Free energy of the Ising ferromagnet on the Lieb lattice

The infinite Lieb lattice has sites A, B and C in each cell (x,y). The bonds are A–B, A–B(−1,0), A–C, A–C(0,−1) and their translates, where a bare letter means cell 0. Each site has a spin + or −, and δᵢⱼ is 1 for equal spins and 0 otherwise. The Boltzmann weight has a factor (5/2)^δᵢⱼ for each bond. Up to a shift of the energy's zero, that is H = −ΣJσᵢσⱼ with βJ = 0.458. Z sums these weights on a box of N sites with free boundaries. Bound p = lim (ln Z)/N, which is −βf per site.

Bounds are rounded outwards (lower ones down, upper ones up). Gaps and percentages come from the printed numbers.

Give the states +, − independent probabilities (10/11, 1/11) on A; (9/11, 2/11) on B and C. By Gibbs–Bogoliubov, p is at least any state's entropy plus its mean log weight, here 0.4176 + 1.0138 ln(5/2), so p ≥ 1.3465.

Order the sites by y, then x, then letter, and write the weight as a product of one factor W per site, which depends on that site and on a few earlier ones, its shield. Summing over the last site turns its W into a number R(shield), and so on backwards, so each site multiplies Z by between min R and max R. Moving a positive factor from some sites in one W to their translates in another leaves p unchanged, and can make R more even. Each site is numbered 0, and its shield 1, 2, … is the first k of its list, but always includes those before the semicolon, with which it interacts.
A: B(−1,0), C(0,−1); C(1,−1), C(−1,0), C(2,−1), C(−2,0), C(3,−1), C(−3,0), C(4,−1), C(−4,0), C(5,−1)
B: A; C(1,−1), C(2,−1), C(3,−1), C(−1,0), C(4,−1), C(−2,0), C(5,−1), C(−3,0), C(6,−1), C(−4,0)
C: A; C(−1,0), C(−2,0), B, C(1,−1), C(2,−1), C(−3,0), C(3,−1), C(−4,0), C(4,−1), C(−5,0)
Shield states are listed up to reversing all spins.

With nothing moved, only the sites that interact with site 0 matter.
A: W = (5/2)^(δ₀₁ + δ₀₂), so R(++) = 25/4 + 1 = 29/4, R(+−) = 2×5/2 = 5.
B: W = (5/2)^δ₀₁, and R = 5/2 + 1 = 7/2 always.
C: W = (5/2)^δ₀₁, and R = 5/2 + 1 = 7/2 always.
Hence 5 × 7/2 × 7/2 ≤ e^(3p) ≤ 29/4 × 7/2 × 7/2, and 1.371 ≤ p ≤ 1.496.

At k = 2, move factors from 1,2 of A to 0,2 of B.
A: W = (5/2)^(δ₀₁ + δ₀₂) · (7/10)^δ₁₂, so R(++) = 35/8 + 7/10 = 203/40, R(+−) = 2×5/2 = 5.
B: W = (5/2)^δ₀₁ · (10/7)^δ₀₂, so R(++) = 25/7 + 1 = 32/7, R(+−) = 5/2 + 10/7 = 55/14.
C: W = (5/2)^δ₀₁, and R = 5/2 + 1 = 7/2 always.
Hence 5 × 55/14 × 7/2 ≤ e^(3p) ≤ 203/40 × 32/7 × 7/2, and 1.410 ≤ p ≤ 1.466.

At k = 3, move factors from 1,2 of A to 0,2 of B; 1,3 of A to 0,3 of B; 2,3 of A to 2,0 of C and 1,2 of B to 0,3 of A.
A: W = (5/2)^(δ₀₁ + δ₀₂) · (9/13)^δ₁₂ · (18/19)^(δ₁₃ + δ₂₃) · (29/25)^δ₀₃, so R(+++) = 4.505 + 0.621 = 5.126, R(++−) = 4.327 + 0.803 = 5.130, R(+−+) = R(+−−) = 2.7474 + 2.3684 ≈ 5.116.
B: W = (5/2)^δ₀₁ · (13/9)^δ₀₂ · (19/18)^δ₀₃ · (25/29)^δ₁₂, so R(+++) = 3.286 + 0.862 = 4.148, R(++−) = 3.113 + 0.910 = 4.023, R(+−+) = 2.639 + 1.444 = 4.083, R(+−−) = 2.500 + 1.525 = 4.025.
C: W = (5/2)^δ₀₁ · (19/18)^δ₀₂, so R(+++) = R(++−) = 95/36 + 1 = 131/36, R(+−+) = R(+−−) = 5/2 + 19/18 = 32/9.
Hence, rounding outwards, 5.115 × 4.022 × 32/9 ≤ e^(3p) ≤ 5.130 × 4.149 × 131/36, and 1.430 ≤ p ≤ 1.450.

At k = 4, move factors from 1,2 of A to 0,2 of B; 1,3 of A to 0,3 of B; 2,3 of A to 2,0 of C; 1,2 of B to 0,3 of A; 2,3 of B to 2,0 of C and 1,2 of C to 0,4 of A.
A: W = (5/2)^(δ₀₁ + δ₀₂) · (20/29)^δ₁₂ · (43/45)^δ₁₃ · (29/31)^δ₂₃ · (48/41)^δ₀₃ · (32/31)^δ₀₄, so R(++++) = 5.273, R(+++−) = 5.147, R(++−+) = 5.257, R(++−−) = 4.3103 + 0.8334 ≈ 5.144, R(+−++) = 2.887 + 2.389 = 5.276, R(+−+−) = 5.263, R(+−−+) = 5.152, R(+−−−) = 5.165.
B: W = (5/2)^δ₀₁ · (29/20)^δ₀₂ · (45/43)^δ₀₃ · (41/48)^δ₁₂ · (141/142)^δ₂₃, so R(++++) = R(+++−) = 3.218 + 0.848 = 4.066, R(++−+) = R(++−−) = 3.096 + 0.894 = 3.990, R(+−++) = R(+−+−) = 2.616 + 1.450 = 4.066, R(+−−+) = R(+−−−) = 2.482 + 1.507 = 3.989.
C: W = (5/2)^δ₀₁ · (31/29)^δ₀₂ · (142/141)^δ₀₂ · (31/32)^δ₁₂, so R(+−++) = R(+−+−) = R(+−−+) = R(+−−−) = 2.500 + 1.077 = 3.577, and otherwise R = 3.576.
Hence, rounding outwards, 5.143 × 3.989 × 3.576 ≤ e^(3p) ≤ 5.276 × 4.067 × 3.577, and 1.431 ≤ p ≤ 1.447.

Next, arbitrary moved factors are optimized for each side separately, the lower one by a local search. The upper bound is then the Markov entropy decomposition, which replaces the entropy per site by that of a site given its shield. Gaps are relative to Δ = p − 1.3040, the gain over uniformly random states, which is 0.136 at the midpoint of the best bounds.
k | shield states | p ≥ | p ≤ | gap/Δ | time
1 | 4 | 1.397 | 1.496 | 73% | 0.2 s
2 | 6 | 1.418 | 1.465 | 35% | 0.2 s
3 | 12 | 1.432 | 1.448 | 12% | 0.2 s
4 | 24 | 1.434 | 1.445 | 8.1% | 0.3 s
5 | 48 | 1.4382 | 1.4412 | 2.2% | 0.3 s
7 | 192 | 1.43940 | 1.44001 | 0.45% | 0.7 s
9 | 768 | 1.43964 | 1.43978 | 0.10% | 4 s
11 | 3,072 | 1.439694 | 1.439723 | 0.021% | 20 s

Adding C(2,−1) for A, C(−1,0) for B and C(1,−1) for C at k = 5 divides the gap by 3.7, while adding C(−1,0) for A, C(3,−1) for B and B for C at k = 4 removes 31% of it. The Bethe approximation, 1.43930, lies 0.29% of Δ below the best lower bound. At k = 7, the upper bound is 1.496 with nothing moved, no better with one-site factors, 1.44016 with pairs, no better with triples and 1.44001 with four-site factors, as with all factors.

The local distribution that attains the k = 11 upper bound has, uncertified, ⟨δᵢⱼ⟩ = 0.717, against 0.760 in the product state. With the weight (5/2)^(δᵢⱼ) changed to w^(δᵢⱼ), w = 250/101 gives p ≤ 1.430227 and w = 101/40 gives p ≤ 1.449248. As p is convex in ln w, with slope (4/3)⟨δᵢⱼ⟩, chords to p ≥ 1.439694 prove 0.7135 ≤ ⟨δᵢⱼ⟩ ≤ 0.7202, averaged over bonds. For the entropy s = p − (4/3)⟨δᵢⱼ⟩ ln(5/2) that means 0.5598 ≤ s ≤ 0.5681, out of ln 2 = 0.693.